H₄³⁺ as an irregular planar cluster, lowest π state: a lower bound from the local energy of a combination of Slater functions

An electron moves around these fixed nuclei, with positions (x, y, z) in bohr:
  1: charge 1 at (−2.1, −0.1, 0)
  2: charge 1 at (0.1, −1.1, 0)
  3: charge 1 at (0.1, 1.4, 0)
  4: charge 1 at (2, −0.1, 0)
E is the lowest level that is odd in z. In atomic units, without the constant repulsion between the nuclei, H = −∇²/2 + V, where V is the sum over the nuclei of −(charge)/(distance from the nucleus). The lowest such state is χ = z times a positive function, as it has no nodes beyond those that its symmetry forces. Since ∇²χ = 0, ∇²(χf) = χΔf, where Δf = ∇²f + 2∇χ·∇f/χ.
A variational calculation with many Gaussians gives E ≈ −1.0934 (computed). The task is to prove a lower bound without a basis set.

Terms that are alike share a coefficient, and are written as sums:
  Σ is over all the nuclei
  Σ_D is over nucleus 4
  Σ_K is over the pair (2, 4), 2.1 apart
  Σ_L is over the pair (1, 2), 2.4 apart
  Σ_M is over the pair (3, 4), 2.4 apart
  Σ_N is over the pair (2, 3), 2.5 apart
Inside a sum, a is the electron's distance from the first nucleus and b from the second. So |∇a| = 1 and Δa = 4/a, and c = ∇a·∇b is the cosine of the angle between the directions to the two nuclei. Also r² = x² + y² + z².

For a positive function P, which may have cusps but no kink across a surface, the local energy of φ = χP is
  W = Hφ/φ = V − ΔP/(2P).
For any state ψ of this symmetry, integration by parts gives ⟨ψ|H − W|ψ⟩ = ∫|∇ψ − ψ∇φ/φ|²/2 ≥ 0, so E ≥ inf W (Barta's inequality). If P is a linear combination of fixed functions, W ≥ a given bound is one linear constraint on the coefficients for each point, so the best bound comes from linear programs, and needs no integrals. Only a few constraints are active. Adding a multiple of f to P changes W at the rate ((V − W)f − Δf/2)/P. The sum of these rates, weighted by the active constraints' Lagrange multipliers, is the rate at which the best bound starts to change, so it gives the coefficient's sign. The exception is an f that outgrows P far away, as a negative coefficient would then make P negative. Limits are for ε → 0⁺. Where W diverges, the constraint is that its leading coefficient is not negative, and the rates are those of that coefficient. The rates use the printed coefficients. Multipliers and optimized values are only computed. The multipliers add up to 1, apart from those where W diverges, and negligible ones are left out. “Proved” means that P > 0 and W ≥ the bound were verified for all configurations by interval arithmetic on boxes, with 1/r as a coordinate far away, and with each pole bounded through its coefficient. Proved bounds are rounded down, and the gaps and their percentages come from the bounds and E as printed.

Far away, W tends to −k²/2 if P falls off as exp(−kr), so the bound can only approach E if k ≤ √(−2E) ≈ 1.48. Start with equal orbitals on all the nuclei, P = Σ(exp(−1.4a)). At a nucleus, W has a pole with coefficient 2.8/P minus the charge. For one nucleus of each kind:
  nucleus 1: P ≈ 1.061, coefficient 1.639
  nucleus 2: P ≈ 1.114, coefficient 1.513
  nucleus 3: P ≈ 1.088, coefficient 1.574
  nucleus 4: P ≈ 1.086, coefficient 1.578
No pole is negative, and E ≥ −1.56 is proved, which leaves a gap of 0.47 to the computed E. W is lowest at (−0.5, 0.1, 0), 1.3 from nucleus 2, which is constraint (1).

Each new term comes from a scan of simple ones, with exponents and constants sized from the variational calculation. Every candidate in turn is added, with all the coefficients roughly optimized, and is set aside if that fails or makes them very large. One of the rest is picked by how close its bound comes to the computed E, with a penalty for a long formula. The other candidates shown are sampled afterwards, favouring those that gain, but leaving out any that beat it or nearly tie. Pairs of the candidates shown are tried too, though some may be skipped. A pair is kept only if it looks clearly better than those tried that include the term picked and have no tiny coefficient. The search also tries dropping a term that it added earlier. These tries are reported only when they are adopted.

Round 1. About 180 candidates are tried for a term βf, including these:
  f = Σ_D(a³ exp(−1.4a)), Δf = Σ_D((18a − 14a² + 1.96a³) exp(−1.4a)). It outgrows P far away, so β ≥ 0.
  f = Σ_N((a − b) exp(−1.4a)), Δf = Σ_N((4/a − 4/b − 8.4 + 5.6b/a + 1.96a − 1.96b + 2.8c) exp(−1.4a)).
  f = Σ_M(exp(−1.4b)/(5 + a)), Δf = Σ_M((−5.6/(b(5 + a)) + 1.96/(5 + a) − 4/(a(5 + a)²) + 2.8c/(5 + a)² + 2/(5 + a)³) exp(−1.4b)).
  f = Σ_N(exp(−0.7a − 0.7b)), Δf = Σ_N((−2.8/a − 2.8/b + 0.98(1 + c)) exp(−0.7a − 0.7b)).
  f = x exp(−2√(10 + r²)), Δf = (4r²x/(10 + r²) + 2r²x/((10 + r²)√(10 + r²)) − 14x/√(10 + r²)) exp(−2√(10 + r²)).
With all the coefficients optimized again:
  f | rate at (1) | best β | bound
  Σ_D(a³ exp(−1.4a)) | −0.59 | no gain (meaning under about 1% of what is left to gain)
  Σ_N((a − b) exp(−1.4a)) | 0.78 | 0.25 | −1.38
  Σ_M(exp(−1.4b)/(5 + a)) | −0.0072 | no gain
  Σ_N(exp(−0.7a − 0.7b)) | 0.32 | 4.9 | −1.26
  x exp(−2√(10 + r²)) | −0.0024 | −2.0 | −1.55
Keep Σ_N(exp(−0.7a − 0.7b)), so that P = Σ(exp(−1.4a)) + β Σ_N(exp(−0.7a − 0.7b)).
With β = 5, E ≥ −1.264 is proved, which leaves a gap of 0.17.
At the optimum, the active constraint is:
  (1) (−1.1, 0, 0.7), 1.2 from nucleus 1: multiplier 1

Round 2. About 180 candidates are tried for a term γf, including these:
  f = Σ_M(exp(−1.4a)/(5 + b)), Δf = Σ_M((−5.6/(a(5 + b)) + 1.96/(5 + b) − 4/(b(5 + b)²) + 2.8c/(5 + b)² + 2/(5 + b)³) exp(−1.4a)).
  f = exp(−2√(5 + r²)), Δf = (4r²/(5 + r²) + 2r²/((5 + r²)√(5 + r²)) − 10/√(5 + r²)) exp(−2√(5 + r²)).
  f = Σ_L(exp(−a − b)), Δf = Σ_L((−4/a − 4/b + 2 + 2c) exp(−a − b)).
  f = x² exp(−1.4√(5 + r²))/(5 + r²), Δf = (2/(5 + r²) − 12.6x²/((5 + r²)√(5 + r²)) − 18x²/(5 + r²)² + 1.96r²x²/(5 + r²)² + 7r²x²/((5 + r²)²√(5 + r²)) + 8r²x²/(5 + r²)³) exp(−1.4√(5 + r²)).
With all the coefficients optimized again:
  f | rate at (1) | best γ | bound
  Σ_M(exp(−1.4a)/(5 + b)) | −0.0060 | −3.2 | −1.246
  exp(−2√(5 + r²)) | 0.0031 | 19 | −1.236
  Σ_L(exp(−a − b)) | 0.078 | 0.67 | −1.247
  x² exp(−1.4√(5 + r²))/(5 + r²) | 0.0087 | 7.6 | −1.226
Keep x² exp(−1.4√(5 + r²))/(5 + r²), so that P = Σ(exp(−1.4a)) + β Σ_N(exp(−0.7a − 0.7b)) + γx² exp(−1.4√(5 + r²))/(5 + r²).
With γ = 8 and β = 7.4, E ≥ −1.227 is proved, which leaves a gap of 0.13.
At the optimum, the active constraints are:
  (1) (−0.3, −0.6, 2.6), 2.7 from nucleus 2: multiplier 0.67
  (2) (−1.16, −0.26, 0), 0.95 from nucleus 1: multiplier 0.33

Round 3. So far k = 1.4. Try other values in P = Σ(exp(−ka)) + β Σ_N(exp(−0.5ka − 0.5kb)) + γx² exp(−k√(5 + r²))/(5 + r²), optimizing the coefficients for each:
  k = 1: −1.456
  k = 1.1: −1.355
  k = 1.2: −1.284
  k = 1.3: −1.238
  k = 1.4: −1.226
So k stays at 1.4.

Round 4. About 180 candidates are tried for a term δf, including these:
  f = Σ_K(exp(−1.12a − 0.28b)), Δf = Σ_K((−4.48/a − 1.12/b + 0.0784(17 + 8c)) exp(−1.12a − 0.28b)).
  f = exp(−1.4√(5 + r²)), Δf = (1.96r²/(5 + r²) + 1.4r²/((5 + r²)√(5 + r²)) − 7/√(5 + r²)) exp(−1.4√(5 + r²)).
  f = x² exp(−2√(10 + r²)), Δf = (2 + 4r²x²/(10 + r²) + 2r²x²/((10 + r²)√(10 + r²)) − 18x²/√(10 + r²)) exp(−2√(10 + r²)).
  f = Σ_K((b² − a²) exp(−4b)), Δf = Σ_K((16a²/b − 32b − 16a² + 16ac + 16b²) exp(−4b)).
  f = Σ_N(exp(−0.28a − 1.12b)), Δf = Σ_N((−1.12/a − 4.48/b + 0.0784(17 + 8c)) exp(−0.28a − 1.12b)).
  f = Σ_L(a exp(−1.4b)), Δf = Σ_L((4/a − 5.6a/b + 1.96a − 2.8c) exp(−1.4b)). It outgrows P far away, so δ ≥ 0.
  f = Σ_M((a² − b²) exp(−2a)), Δf = Σ_M((−16a + 8b²/a + 4a² − 4b² + 8bc) exp(−2a)).
With all the coefficients optimized again:
  f | rates at (1), (2) | weighted sum | best δ | bound
  Σ_K(exp(−1.12a − 0.28b)) | 0.0039, −0.037 | −0.0096 | no gain
  exp(−1.4√(5 + r²)) | 0.012, −0.0046 | 0.0065 | 13 | −1.195
  x² exp(−2√(10 + r²)) | −0.0014, 0.00051 | −0.00077 | −45 | −1.216
  Σ_K((b² − a²) exp(−4b)) | −0.000091, −0.00011 | −0.000097 | no gain
  Σ_N(exp(−0.28a − 1.12b)) | −0.0026, −0.030 | −0.012 | −2.0 | −1.208
  Σ_L(a exp(−1.4b)) | 0.054, −0.41 | −0.099 | no gain
  Σ_M((a² − b²) exp(−2a)) | 0.032, 0.11 | 0.058 | 0.091 | −1.221
Keep exp(−1.4√(5 + r²)), so that P = Σ(exp(−1.4a)) + β Σ_N(exp(−0.7a − 0.7b)) + γx² exp(−1.4√(5 + r²))/(5 + r²) + δ exp(−1.4√(5 + r²)).
With δ = 13, γ = 27 and β = 3, E ≥ −1.198 is proved, which leaves a gap of 0.10.
At the optimum, the active constraints are:
  (1) (1.15, −0.51, 0), 0.94 from nucleus 4: multiplier 0.51
  (2) (0, −0.6, 1.8), 1.9 from nucleus 2: multiplier 0.49

Round 5. About 180 candidates are tried for a term ηf, including these:
  f = Σ_K(b² exp(−1.4a)), Δf = Σ_K((10 − 5.6b²/a + 1.96b² − 5.6bc) exp(−1.4a)). It outgrows P far away, so η ≥ 0.
  f = Σ_M(ab exp(−a − b)), Δf = Σ_M((4a/b + 4b/a − 6a − 6b + 2c + 2ab − 2ac − 2bc + 2abc) exp(−a − b)).
  f = x² exp(−2√(10 + r²)).
  f = Σ_D(exp(−1.4a)), Δf = Σ_D((1.96 − 5.6/a) exp(−1.4a)).
  f = Σ_M(exp(−0.7a − 0.7b)), Δf = Σ_M((−2.8/a − 2.8/b + 0.98(1 + c)) exp(−0.7a − 0.7b)).
  f = Σ_K(exp(−0.28a − 1.12b)), Δf = Σ_K((−1.12/a − 4.48/b + 0.0784(17 + 8c)) exp(−0.28a − 1.12b)).
With all the coefficients optimized again:
  f | rates at (1), (2) | weighted sum | best η | bound
  Σ_K(b² exp(−1.4a)) | −1.1, 0.066 | −0.53 | no gain
  Σ_M(ab exp(−a − b)) | −0.040, −0.00016 | −0.020 | −0.58 | −1.188
  x² exp(−2√(10 + r²)) | 0.00013, −0.0013 | −0.00057 | −83 | −1.160
  Σ_D(exp(−1.4a)) | 0.11, −0.018 | 0.047 | 0.69 | −1.181
  Σ_M(exp(−0.7a − 0.7b)) | 0.017, −0.0086 | 0.0045 | no gain
  Σ_K(exp(−0.28a − 1.12b)) | 0.20, −0.010 | 0.097 | 0.48 | −1.167
Keep x² exp(−2√(10 + r²)), so that P = Σ(exp(−1.4a)) + β Σ_N(exp(−0.7a − 0.7b)) + γx² exp(−1.4√(5 + r²))/(5 + r²) + δ exp(−1.4√(5 + r²)) + ηx² exp(−2√(10 + r²)).
With η = −80, δ = 15, γ = 49 and β = 3.9, E ≥ −1.161 is proved, which leaves a gap of 0.068.

In all, P = Σ(exp(−1.4a)) + 3.9 Σ_N(exp(−0.7a − 0.7b)) + 49x² exp(−1.4√(5 + r²))/(5 + r²) + 15 exp(−1.4√(5 + r²)) − 80x² exp(−2√(10 + r²))
gives E ≥ −1.161. The gap is 6.2% of the binding energy, −E.